Raising a 2-RDM bound without knowing the answer: 7 electrons in 5 orbitals of HOCH₂···H···OOH with H1 1.21 Å from C and 1.36 Å from O7

The reacting complex HOCH₂···H···OOH, with H1 1.21 Å from C and 1.36 Å from O7, in a straight line. We keep 7 electrons in 5 localized ROHF/6-31G orbitals of the doublet, and freeze the other 28. Filled in the mean field: 1 = s(O7), 2 = p(O7), 3 = σ(H1–C). Half filled: 4 = p′(O7). Empty: 5 = σ*(H1–C).

H = Σ h_pq E_pq + ½ Σ (pq|rs)(E_pq E_rs − δ_qr E_ps), where E_pq = a_p†a_q + b_p†b_q, and a and b annihilate up and down electrons. Our bounds are for this finite model, defined by these rounded integrals, with h_pq = h_qp, (pq|rs) = (qp|rs) = (rs|pq) and all others zero. Repulsion integrals under 3 were replaced by their mean field. All energies are in millihartree.
h11 = −4705, h22 = −4134, h33 = −2726, h44 = −3977, h55 = −2168, h12 = −106, h13 = −150, h15 = 251, h23 = −107, h25 = 243, h34 = −8, h35 = −368, h45 = −1
(11|11) = 838, (11|22) = 768, (11|33) = 299, (11|44) = 754, (11|55) = 374, (22|22) = 808, (22|33) = 301, (22|44) = 712, (22|55) = 377, (33|33) = 666, (33|44) = 274, (33|55) = 618, (44|44) = 777, (44|55) = 340, (55|55) = 641
(12|12) = 148, (13|13) = 4, (14|14) = 144, (15|15) = 24, (23|23) = 8, (24|24) = 39, (25|25) = 38, (35|35) = 154, (45|45) = 6
(11|12) = 9, (11|13) = 16, (11|15) = −85, (11|23) = −4, (11|25) = −89, (11|34) = 3, (11|35) = 77, (22|12) = −6, (22|13) = 17, (22|15) = −65, (22|23) = −6, (22|25) = −96, (22|35) = 81, (33|12) = 52, (33|13) = −15, (33|15) = 25, (33|23) = 14, (33|25) = 59, (33|35) = −4, (44|13) = 13, (44|15) = −73, (44|23) = −6, (44|25) = −86, (44|34) = 3, (44|35) = 67, (55|12) = 68, (55|13) = −6, (55|15) = 13, (55|23) = 22, (55|25) = 50, (55|35) = 45
(12|13) = −3, (12|15) = −22, (12|23) = 15, (12|25) = 5, (12|35) = 21, (13|23) = 3, (13|35) = 18, (14|24) = −3, (14|45) = −20, (15|25) = 23, (15|35) = −8, (23|25) = 10, (23|35) = 26, (24|45) = −7, (25|35) = 5

We want a good lower bound on the energy E of the lowest doublet, and will compare with a trial state only at the end. The variational 2-RDM (two-electron reduced density matrix) lower bound, or bootstrap, is a semidefinite program. Its unknowns are the one- and two-body moments (expectation values), and it minimizes ⟨H⟩ under conditions that the true state meets. The moments that it finds, the minimizer, need not be those of any state. They can be taken real, and averaged over spin rotations. For an open shell, averaging over rotations makes the program smaller but the bound weaker. We start with the sum rules ⟨N⟩ = 7, ⟨E_pq N⟩ = 7⟨E_pq⟩ and ⟨S²⟩ = ¾, and with ⟨O†O⟩ ≥ 0 for every O that removes two electrons (the P condition), adds two (Q) or moves one (G). At each step we try further conditions, going on to larger ones, up to a limit, if none gains much. We shortlist them by their results, and from that list keep the cheapest that gains at least two thirds as much as the best.

For orbital 1, say, n1 = E11, m1 = 2 − n1, q1 = n1 − 1, S1 is its spin, and s1 projects on single occupation. Numbers are computed in floating point unless they are called proved. Proved bounds are rounded outwards. Unproved energies and gains can be off by 1 in their last digit, as we round them so that they add up. Working uses the printed numbers, an expectation value given without working uses the unrounded moments, and a 0 may be a small number rounded.

Step 1. P, Q and G give −16362.598. We show a few of the moments, rounded, in units of 10⁻⁴.
moment | meaning | minimizer
m3 | holes in σ(H1–C) | 192
n5 | electrons in σ*(H1–C) | 187
q4 | excess electrons in p′(O7) | 155
m3n5 | holes in σ(H1–C) times electrons in σ*(H1–C) | 340
m2q4 | holes in p(O7) times excess electrons in p′(O7) | 134
m3q4 | holes in σ(H1–C) times excess electrons in p′(O7) | 87
S4·S5 | spin correlation of p′(O7) and σ*(H1–C) | 19
S3·S4 | spin correlation of σ(H1–C) and p′(O7) | −6
S2·S3 | spin correlation of p(O7) and σ(H1–C) | −6
E53² | a pair from σ(H1–C) to σ*(H1–C) | −1793
E52² | a pair from p(O7) to σ*(H1–C) | −527
E51E52 | electrons from s(O7) to σ*(H1–C) and from p(O7) to σ*(H1–C) | −211

Erdahl's T1 condition is ⟨O†O + OO†⟩ ≥ 0 for any sum O of products of three annihilators. The three-body terms cancel. T2 is like T1, but for products of a creator followed by two annihilators. The negative eigenvalues of the whole T1 matrix, over spin orbitals, add up to −92 in those units, with most weight on products of the orbitals 345 (52%), 235 (15%), 335 (12%) and 355 (7%). Those of T2 add up to −385, led by 5†45 (20%), 5†35 (12%), 4†35 (10%) and 2†35 (8%).

To find the numbered tests, we scan thousands of simple inequalities at the minimizer, and pick a few that it breaks, favouring short ones with a large estimated gain.

(1) An odd number of electrons in p′(O7) leaves a net spin. With Y = q4 and T = S4 − 2 S5, Y + 2Tz is odd, so its square is at least 1, and averaging over rotations gives 3Y² + 4T² ≥ 3.
⟨Y²⟩ = ⟨1 − s4⟩ = 10000 − 9845 = 155
⟨T²⟩ = ⟨¾ s4 + 3 s5 − 4 S4·S5⟩ = ¾(9845) + 3(1) − 4(19) ≈ 7311
⟨3Y² + 4T² − 3⟩ = 3(155) + 4(7311) − 30000 = −291, which is impossible.

T2′ extends T2 by letting each of its two squares add its own single annihilators, on any of the same orbitals, to O. Braces limit O to some orbitals. Three sets in braces give the orbitals for each of O's three factors. Doublet or quartet limits O to that spin. We can ask that a few orbitals have a positive reduced density matrix, with only the electron numbers and spins that the other orbitals can complete. Its higher moments are new unknowns, shared with any other condition on those orbitals.
A condition's cost is its number of Lagrange multipliers: one for an equation or inequality, and r(r + 1)/2 for each spin block with r rows, which makes 1000 for P, Q and G. Its least eigenvalue is that of its matrix at the current minimizer, in the moments' units, with a row for each distinct product of operators. Its gain is the rise in the bound when we add it and solve again. A density matrix has a row for each allowed state. Higher moments are chosen to make the least eigenvalue as large as possible, even where kept conditions share them.
To search for good orbitals for a type of condition, we estimate the gains of many choices, solve with up to three of the most promising, and list the best. Other candidates may just take the orbitals of a numbered test. In all we solve with 22 conditions, and list 12. From a long list like this one we also drop some at random, but never the best of all.
condition | cost | least eigenvalue | gain
density matrix of {4,5} | 14 | −9.5 | 0.017
(1) for every choice of orbitals | 20 | – | 0.016
T1 on {2,3,5} | 37 | −4.7 | 0.044
T2 on {1,5}†{4}{1,5} | 46 | −33 | 0.148
T2′ on {1,5}†{4}{5} | 58 | −29 | 0.061
T1 on {5}{2,3}{1,2,3,5} | 61 | −7.4 | 0.189
T2 on {1,2,5}†{4}{1,5} | 99 | −35 | 0.209
T1 on {5}{2,3,5}{1,2,3,4} | 151 | −15 | 0.224
doublet T2 on {1,2,5}†{4}{1,2,5} | 171 | −37 | 0.044
quartet T2 on {1,2,5}†{1,3,5}{2,3,5} | 171 | −6.1 | 0.149
T1 on {1,2,3,5} | 220 | −8.4 | 0.410
T1 on {2,5}{2,3,5}{1,3,4,5} | 328 | −18 | 0.336
We keep T1 on {1,2,3,5}, and the bound rises to −16362.188.

Step 2. From here on we mostly pick moments that have changed a lot, or that a test below depends on.
moment | meaning | last minimizer | minimizer
n5 | electrons in σ*(H1–C) | 187 | 180
q4 | excess electrons in p′(O7) | 155 | 66
S3·S4 | spin correlation of σ(H1–C) and p′(O7) | −6 | −19
S4·S5 | spin correlation of p′(O7) and σ*(H1–C) | 19 | 26
E21² | a pair from s(O7) to p(O7) | 5 | 3

The negative eigenvalues of T1 add up to −78, led by 345 (88%), 155 (5%), 355 (2%) and 235 (1%). Those of T2 add up to −317, led by 5†45 (32%), 4†35 (20%), 3†34 (13%) and 2†35 (5%).

(2) W = 3 S2·S5 − S4·S5 vanishes unless σ*(H1–C) has an unpaired electron. If only orbital 2 has one too, W ≥ −9/4, and if only 4 has, W ≥ −¼. If both have, W is ½ in the quartet and −½ ± ½√13 in the doublets. So, rounding down, W ≥ −(19/8) s5.
⟨(19/8) s5 + 3 S2·S5 − S4·S5⟩ = (19/8)(1) + 3(−2) − 26 ≈ −29.6, which is impossible.

(3) The spin of p′(O7) can couple to σ(H1–C) only while that holds one electron, and S3·S4 is −¾ in a singlet and ¼ in a triplet. So S3·S4 ≥ −¾ s3.
⟨¾ s3 + S3·S4⟩ = ¾(13) + (−19) = −9.25, which is impossible.

(4) Let T = S3 + S5, the spin of σ(H1–C) and σ*(H1–C), and R = S − T. They must couple to spin ½, so T·S = ½(S² + T² − R²) is 0 if T² = 0, and otherwise has these ranges: T² = ¾, −¼ to ¾; T² = 2, −½ to 1. So T² − T·S ≥ 0.
⟨T·R⟩ = ⟨S1·S3 + S2·S3 + S3·S4 + S1·S5 + S2·S5 + S4·S5⟩ = −2 + 0 + (−19) + 0 + (−2) + 26 = 3
With T·S = T² + T·R, ⟨T² − T·S⟩ = ⟨−T·R⟩ = −3, which is impossible.

A triangle inequality says that the probabilities of an occupation pattern on three spin orbitals and of its opposite have a nonnegative sum.
We solve with 14 conditions, and list 12.
condition | cost | least eigenvalue | gain
(2) alone | 1 | – | 0.030
(4) alone | 1 | – | 0.033
density matrix of {3,4} | 14 | −2.4 | 0.007
(3) for every choice of orbitals | 20 | – | 0.019
T1 on {3}{4}{1,2,5} | 27 | −34 | 0.214
density matrices of all pairs | 140 | −13 | 0.082
doublet T2 on {1,2,5}†{4}{1,2,5} | 171 | −49 | 0.078
density matrices of {1,4,5}, {2,4,5} and {3,4,5} | 210 | −5.8 | 0.529
T2 on {1,2,5}†{4}{1,2,5} | 216 | −49 | 0.348
all triangle inequalities | 240 | −17 | 0.037
T1 on {2,5}{2,3,5}{1,3,4,5} | 328 | −29 | 0.112
T2′ on {2,4,5}†{5}{1,2,4} | 396 | −38 | 0.251
The last addition has raised the gain of doublet T2 on {1,2,5}†{4}{1,2,5} from 0.044 to 0.078. We keep the density matrices of {1,4,5}, {2,4,5} and {3,4,5}, and the bound rises to −16361.659.

Step 3.
moment | meaning | last minimizer | minimizer
s4 | p′(O7) singly occupied | 9934 | 9953
S3·S4 | spin correlation of σ(H1–C) and p′(O7) | −19 | 0
S4·S5 | spin correlation of p′(O7) and σ*(H1–C) | 26 | −2
E21² | a pair from s(O7) to p(O7) | 3 | 2
E51E53 | electrons from s(O7) to σ*(H1–C) and from σ(H1–C) to σ*(H1–C) | 162 | 181

The negative eigenvalues of T1 add up to −3, led by 345 (68%), 355 (18%), 335 (3%) and 155 (2%). Those of T2 add up to −22, led by 5†45 (22%), 2†35 (14%), 1†35 (13%) and 3†34 (11%).

We solve with 9 conditions, and list 8.
condition | cost | least eigenvalue | gain
density matrices of all pairs | 140 | 0 | 0.000
density matrices of {1,2,3}, {1,2,4} and {1,2,5} | 210 | −0.03 | 0.040
density matrices of {1,2,3}, {1,2,4}, {1,2,5} and {1,3,4} | 280 | −0.03 | 0.041
T2 on {1,5}†{4,5}{1,2,4} | 308 | −0.66 | 0.005
all of T1 | 875 | −1.4 | 0.011
doublet T2 on {1,2,3,5}†{2,4}{1,2,5} | 990 | −1.6 | 0.022
T2 on {1,2,5}†{3,4,5}{1,2,3,5} | 2208 | −1.8 | 0.032
T2′ on {1,2,3,4,5}†{3,5}{1,2,3,4,5} | 4725 | −1.3 | 0.082
The last addition has cut the gain of the density matrices of all pairs from 0.082 to 0.000. We keep T2′ on {1,2,3,4,5}†{3,5}{1,2,3,4,5}, and the bound rises to −16361.577.

We stop here, as the conditions' gains have become small next to their total so far.

How much is still missing? The bound has risen by 1.021, while the sum of T2's negative eigenvalues, in units of 10⁻⁴, has gone from −385 to −6. But that sum can't see what T2 itself misses, so a small one doesn't mean a small gap. To know, we need an upper bound.
A configuration lists the number of electrons in each orbital. The upper bound comes from a trial state, here the lowest doublet eigenvector, at −16361.516. Its main configurations, with their weights rounded down, are 22210 99.0%, 22012 0.80%, 21220 0.04%, 12211 0.02%, 20212 0.02%. So the gap was 1.082 and is now 0.061, with 94% of it closed.

These three additions cost 5155. Leaving out each addition in turn would lose 0.003, 0.060 and 0.082. For comparison, P, Q and G would leave 0.375 with all of T1 at a cost of 875, or 0.007 with all of T2′ at a cost of 10455.

For the member of the multiplet with Sz = S, which S₊ annihilates, instead of the average over rotations, P, Q and G alone would cost 2795 and leave an energy gap of 0.010.

For the conditions that we kept, the Lagrange multipliers write H as a constant plus terms with nonnegative expectation values (a sum-of-squares certificate, too long to print). Rounding them and the trial state, checking in exact arithmetic and rounding the result outwards proves −16361.578 ≤ E ≤ −16361.515.
Evaluating the certificate in the trial state shows where the remaining gap is, rounded so as to add up: 0.008 in P, 0.004 in Q, 0.001 in G, 0.004 in T1 on {1,2,3,5}, 0.028 in the density matrices of {1,4,5}, {2,4,5} and {3,4,5} and 0.016 in T2′ on {1,2,3,4,5}†{3,5}{1,2,3,4,5}.